Two electrons and a fixed charge of −0.5 in a trap, lowest ³S state: a lower bound from the local energy, built term by term

Electrons 1 and 2 move around a fixed centre of charge −0.5. Their distances from it are a and b, and from each other u, and ∇ acts on the coordinates of both. A harmonic trap of frequency 0.3 pulls both towards the centre. E is the lowest level with orbital angular momentum 0 whose spatial wave function is antisymmetric in 1 and 2. In atomic units
  H = −∇²/2 + V, with V = 1/(2a) + 1/(2b) + 1/u + 9a²/200 + 9b²/200.
A large variational calculation gives E ≈ 2.270130 (computed). The task is to prove a lower bound without a basis set.

Use Hylleraas's coordinates s = a + b, t = a − b and u. Let p = ab, and let c = (a² + b² − u²)/(2ab) be the cosine of the angle at the centre. So V = 1/u + s/(2p) + 9s²/400 + 9t²/400, and the configurations are |t| ≤ u ≤ s. The lowest state is unique and has no nodes beyond those that its symmetry forces, so it is χ times a function of s, t and u that is even in t, where χ = st. As ∇²χ = 0, ∇²(χf) = χΔf, where Δf = ∇²f + 2∇χ·∇f/χ. Then
  |∇s|² = 2, |∇t|² = 2, |∇u|² = 2, ∇s·∇t = 0, ∇s·∇u = s(1 − c)/u, ∇t·∇u = t(1 + c)/u, Δs = 4/s + 2s/p, Δt = 4/t − 2t/p, Δu = 8/u.

The local energy of φ = χ exp(−S) is
  W = Hφ/φ = V + ΔS/2 − |∇S|²/2.
For any state ψ of this form, integration by parts gives ⟨ψ|H − W|ψ⟩ = ∫|∇ψ − ψ∇φ/φ|²/2 ≥ 0, so E ≥ inf W (Barta's inequality). Here S must be finite inside the region. It may have cusps, but no kink across a surface, which would add a delta function to W. W is concave in the coefficients of S, so optimizing them is a convex problem with one constraint for each configuration, and only a few constraints are active. Adding a multiple of f to S changes W at the rate Δf/2 − ∇S·∇f. It can raise the best bound by at most its coefficient times the sum of these rates, weighted by the active constraints' Lagrange multipliers. Limits are for ε → 0⁺. Where W diverges, the constraint is that its leading coefficient is not negative, and the rates are those of that coefficient. The rates use the printed coefficients. Multipliers and optimized values are only computed. The multipliers add up to 1, apart from those where W diverges, and negligible ones are left out. “Proved” means that W ≥ the bound, with its denominators cleared, was verified rigorously for all configurations by Bernstein subdivision. Proved bounds are rounded down, and the gaps and their percentages come from the bounds and E as printed.

Start with S = αs + βu + γ(a² + b²), for which
  W = 2α/s + (4β + 1)/u + 6γ − β² + 2γa/s + 2γa/t + 2γb/s − 2γb/t + (2α + 1)s/(2p) + 9s²/400 + 9t²/400 − (α + γa + γb)² − (γa − γb)² − βs(1 − c)(α + γa + γb)/u − βt(1 + c)(γa − γb)/u.
With γ = 0.15, β = −0.1 and α = −0.13, E ≥ 2.155 is proved, which leaves a gap of 0.12 to the computed E.
At the optimum, the active constraints are:
  (1) s = 5.27, t = 0, u = 4.45 (115° apart as seen from the centre): multiplier 1
  (2) s = 1/ε, t = 0, u = 1/ε (both far away, in line on opposite sides of the centre): ε²W → 9/400 − γ², multiplier 13

Each new term comes from a scan of simple ones, with constants sized from the variational wave function. Every candidate in turn is added, with all the coefficients roughly optimized, and one is picked by how much of the gap it closes, with a penalty for a long Δf. The other candidates shown are sampled afterwards, favouring those that gain, but leaving out any that beat it or nearly tie. Pairs of the candidates shown are tried too, though some may be skipped. A pair is kept only if it looks clearly better than those tried that include the term picked and have no tiny coefficient. The search also tries dropping a term that it added earlier, or changing any constant in it. These tries are reported only when they are adopted.

Round 1. About 100 candidates are tried for a term δf, including these:
  f = u³/(5 + s)³, Δf = 36u/(5 + s)³ − 18su(1 − c)/(5 + s)⁴ − 12u³/(s(5 + s)⁴) − 6su³/(p(5 + s)⁴) + 24u³/(5 + s)⁵.
  f = t²/s, Δf = 12/s − 6t²/(sp).
  f = u³/(20 + s)³, Δf = 36u/(20 + s)³ − 18su(1 − c)/(20 + s)⁴ − 12u³/(s(20 + s)⁴) − 6su³/(p(20 + s)⁴) + 24u³/(20 + s)⁵.
One more from the sample is left out, because its weighted sum of rates is unreliable.
With all the coefficients optimized again:
  f | rates at (1), (2) | weighted sum | best δ | bound
  u³/(5 + s)³ | 0.0063, 0 | 0.0063 | 0.27 | 2.158
  t²/s | 1.1, 0 | 1.1 | 0.079 | 2.234
  u³/(20 + s)³ | 0.00097, 0 | 0.00097 | 13 | 2.165
Keep t²/s, so that S = αs + βu + γ(a² + b²) + δt²/s.
With δ = 0.08, γ = 0.15, β = −0.14 and α = −0.14, E ≥ 2.233 is proved, which leaves a gap of 0.037.
At the optimum, the active constraints are:
  (1) s = 5.74, t = 2.59, u = 4.46 (90° apart as seen from the centre): multiplier 1
  (2) s = 1/ε, t = 0, u = 1/ε (both far away, in line on opposite sides of the centre): ε²W → 9/400 − γ², multiplier 2.7

Round 2. About 90 candidates are tried for a term ηf, including these:
  f = 1/(30 + s + u), Δf = −4/(s(30 + s + u)²) − 8/(u(30 + s + u)²) − 2s/(p(30 + s + u)²) + 8/(30 + s + u)³ + 4s(1 − c)/(u(30 + s + u)³).
  f = ln(5 + s), Δf = 4/(s(5 + s)) + 2s/(p(5 + s)) − 2/(5 + s)².
  f = u²/s, Δf = 4(4 + c)/s − 2u²/(sp).
  f = t²/(10 + u), Δf = 12/(10 + u) − 4t²/(p(10 + u)) − 4t²(3 + c)/(u(10 + u)²) + 4t²/(10 + u)³.
  f = su²/(100 + s² + t²).
  f = u³/s, Δf = 6u(5 + c)/s − 2u³/(sp).
With all the coefficients optimized again:
  f | rates at (1), (2) | weighted sum | best η | bound
  1/(30 + s + u) | 0.00010, 0 | 0.0001 | 240 | 2.255
  ln(5 + s) | −0.0091, 0 | −0.0091 | −1.2 | 2.244
  u²/s | 0.21, 0 | 0.21 | 0.0067 | 2.235
  t²/(10 + u) | −0.037, 0 | −0.037 | −0.025 | 2.235
  su²/(100 + s² + t²) | 0.098, 0 | 0.098 | 0.17 | 2.251
  u³/s | 3.3, −0.6 | 1.7 | no gain (meaning under about 1% of what is left to gain)
Keep 1/(30 + s + u), so that S = αs + βu + γ(a² + b²) + δt²/s + η/(30 + s + u).
With η = 240, δ = 0.083, γ = 0.146, β = 0.024 and α = 0.016, E ≥ 2.2545 is proved, which leaves a gap of 0.016.
At the optimum, the active constraints are:
  (1) s = 5.19, t = 1.55, u = 3.58 (81° apart as seen from the centre): multiplier 0.69
  (2) s = 7.3, t = 4.3, u = 7.3 (in line on opposite sides of the centre): multiplier 0.31
  (3) s = ε + ε², t = ε, u = ε (both at the centre, in line on the same side of the centre): ε²W → 2α − 6δ − η/450 + 1, multiplier 0.022

Round 3. About 90 candidates are tried for a term ζf, including these:
  f = t⁴/(20 + s)³, Δf = 40t²/(20 + s)³ − 8t⁴/(p(20 + s)³) − 12t⁴/(s(20 + s)⁴) − 6st⁴/(p(20 + s)⁴) + 24t⁴/(20 + s)⁵.
  f = su, Δf = 2s(5 − c)/u + 4u/s + 2su/p.
  f = su²/(20 + s² + t²).
  f = ln(10 + u), Δf = 8/(u(10 + u)) − 2/(10 + u)².
  f = ln(10 + s²), Δf = 12/(10 + s²) + 4s²/(p(10 + s²)) − 8s²/(10 + s²)².
With all the coefficients optimized again:
  f | rates at (1), (2), (3) | weighted sum | best ζ | bound
  t⁴/(20 + s)³ | 0.0023, −0.011, 0 | −0.0018 | −0.28 | 2.2553
  su | 4.51, −10.3, 0 | −0.081 | no gain
  su²/(20 + s² + t²) | 0.41, −0.64, 0 | 0.085 | 0.031 | 2.2569
  ln(10 + u) | 0.0317, −0.0683, 0 | 0.0007 | no gain
  ln(10 + s²) | 0.027, −0.15, 0 | −0.028 | −0.40 | 2.2611
Keep ln(10 + s²), so that S = αs + βu + γ(a² + b²) + δt²/s + η/(30 + s + u) + ζ ln(10 + s²).
With ζ = −0.4, η = 240, δ = 0.103, γ = 0.1406, β = 0.017 and α = 0.1613, E ≥ 2.2609 is proved, which leaves a gap of 0.0092.
At the optimum, the active constraints are:
  (1) s = 5.76, t = 2.17, u = 4.03 (79° apart as seen from the centre): multiplier 0.72
  (2) s = 4.3, t = 2.7, u = 4.3 (in line on opposite sides of the centre): multiplier 0.17
  (3) s = 9.2, t = 3.9, u = 9.2 (in line on opposite sides of the centre): multiplier 0.08
  (4) s = 10.6, t = 0.7, u = 10.6 (in line on opposite sides of the centre): multiplier 0.03
  (5) s = ε + ε², t = 0, u = ε² (both at the centre, in the same direction from the centre): ε²W → 4β − η/225 + 1, multiplier 0.0023

Round 4. About 70 candidates are tried for a term κf, including these:
  f = su²/(20 + s² + t²).
  f = t²/(20 + t²), Δf = 12/(20 + t²) − 4t²/(p(20 + t²)) − 28t²/(20 + t²)² + 4t⁴/(p(20 + t²)²) + 16t⁴/(20 + t²)³.
  f = u², Δf = 20.
  f = u³/s.
  f = ln(5 + u), Δf = 8/(u(5 + u)) − 2/(5 + u)².
  f = u²/(20 + s)², Δf = 20/(20 + s)² − 8s(1 − c)/(20 + s)³ − 8u²/(s(20 + s)³) − 4su²/(p(20 + s)³) + 12u²/(20 + s)⁴.
One more from the sample is left out, because its weighted sum of rates is unreliable.
With all the coefficients optimized again:
  f | rates at (1), (2), (3), (4), (5) | weighted sum | best κ | bound
  su²/(20 + s² + t²) | 0.24, 0.76, −1.9, −3.2, 0 | 0.054 | 0.038 | 2.2625
  t²/(20 + t²) | 0.0067, −0.18, −0.15, 0.26, 0 | −0.030 | −0.0087 | 2.2612
  u² | 3.7, 4.9, −33, −50, 0 | −0.64 | no gain
  u³/s | 5.1, 0.25, −36, −52, 0 | −0.73 | no gain
  ln(5 + u) | 0.011, 0.024, −0.14, −0.16, 0.8 | −0.0022 | −0.13 | 2.2612
  u²/(20 + s)² | 0.0048, 0.0025, −0.030, −0.038, 0 | 0.00034 | no gain
Keep su²/(20 + s² + t²), so that S = αs + βu + γ(a² + b²) + δt²/s + η/(30 + s + u) + ζ ln(10 + s²) + κsu²/(20 + s² + t²).
With κ = 0.04, ζ = −0.5, η = 150, δ = 0.1, γ = 0.145, β = −0.078 and α = 0.109, E ≥ 2.2621 is proved, which leaves a gap of 0.0080.
At the optimum, the active constraints are:
  (1) s = 5.16, t = 2.5, u = 3.96 (86° apart as seen from the centre): multiplier 0.79
  (2) s = 7.9, t = 3, u = 4.5 (55° apart as seen from the centre): multiplier 0.11
  (3) s = 9.3, t = 0, u = 9.3 (in line on opposite sides of the centre): multiplier 0.1

Round 5. About 70 candidates are tried for a term νf, including these:
  f = u²/s.
  f = ln(1 + a) + ln(1 + b), Δf = 2/(a(1 + a)) + 2/(s(1 + a)) + 2/(t(1 + a)) − 1/(1 + a)² + 2/(b(1 + b)) + 2/(s(1 + b)) − 2/(t(1 + b)) − 1/(1 + b)².
  f = ln(20 + t²), Δf = 12/(20 + t²) − 4t²/(p(20 + t²)) − 8t²/(20 + t²)².
  f = t²/(3 + s + u), Δf = 12/(3 + s + u) − 4t²/(p(3 + s + u)) − 4t²/(s(3 + s + u)²) − 4t²(3 + c)/(u(3 + s + u)²) − 2st²/(p(3 + s + u)²) + 4st²(1 − c)/(u(3 + s + u)³) + 8t²/(3 + s + u)³.
  f = u³/(2 + s)², Δf = 36u/(2 + s)² − 12su(1 − c)/(2 + s)³ − 8u³/(s(2 + s)³) − 4su³/(p(2 + s)³) + 12u³/(2 + s)⁴.
  f = u³/(2 + s)³, Δf = 36u/(2 + s)³ − 18su(1 − c)/(2 + s)⁴ − 12u³/(s(2 + s)⁴) − 6su³/(p(2 + s)⁴) + 24u³/(2 + s)⁵.
  f = u³/s.
With all the coefficients optimized again:
  f | rates at (1), (2), (3) | weighted sum | best ν | bound
  u²/s | 0.45, 0.42, −2.2 | 0.18 | 0.0040 | 2.2630
  ln(1 + a) + ln(1 + b) | 0.065, −0.28, −0.37 | −0.016 | −0.13 | 2.2642
  ln(20 + t²) | −0.055, −0.064, 0.3 | −0.020 | −0.026 | 2.2629
  t²/(3 + s + u) | −0.070, −0.0027, 0.28 | −0.028 | −0.022 | 2.2629
  u³/(2 + s)² | 0.42, 0.36, −2.0 | 0.17 | 0.0037 | 2.2629
  u³/(2 + s)³ | 0.047, 0.048, −0.099 | 0.033 | 0.022 | 2.2630
  u³/s | 5.0, 3.5, −37 | 0.64 | no gain
Keep ln(1 + a) + ln(1 + b), so that S = αs + βu + γ(a² + b²) + δt²/s + η/(30 + s + u) + ζ ln(10 + s²) + κsu²/(20 + s² + t²) + ν(ln(1 + a) + ln(1 + b)).
With ν = −0.13, κ = 0.04, ζ = −0.2, η = 148, δ = 0.076, γ = 0.1484, β = −0.077 and α = 0.0393, E ≥ 2.264 is proved, which leaves a gap of 0.0061.

So far, S = 0.0393s − 0.077u + 0.1484(a² + b²) + 0.076t²/s + 148/(30 + s + u) − 0.2 ln(10 + s²) + 0.04su²/(20 + s² + t²) − 0.13(ln(1 + a) + ln(1 + b))
gives E ≥ 2.264. The gap is 5.3% of the first one. Optimized, all the terms give 2.2642, and leaving out one that was added earlier would give:
  without t²/s: 2.227
  without 1/(30 + s + u): 2.2538
  without ln(10 + s²): 2.2585
  without su²/(20 + s² + t²): 2.2616

The search went further. Those steps are left out, as each gained little or was not proved, but they did lead to a better bound. The best one proved is E ≥ 2.2644, which leaves a gap of 0.0057, and comes from
  S = 0.035s − 0.0704u + 0.1484(a² + b²) + 0.072t²/s + 134/(30 + s + u) − 0.2 ln(10 + s²) + 0.035su²/(20 + s² + t²) − 0.15(ln(1 + a) + ln(1 + b)) − 0.06 ln(2 + u).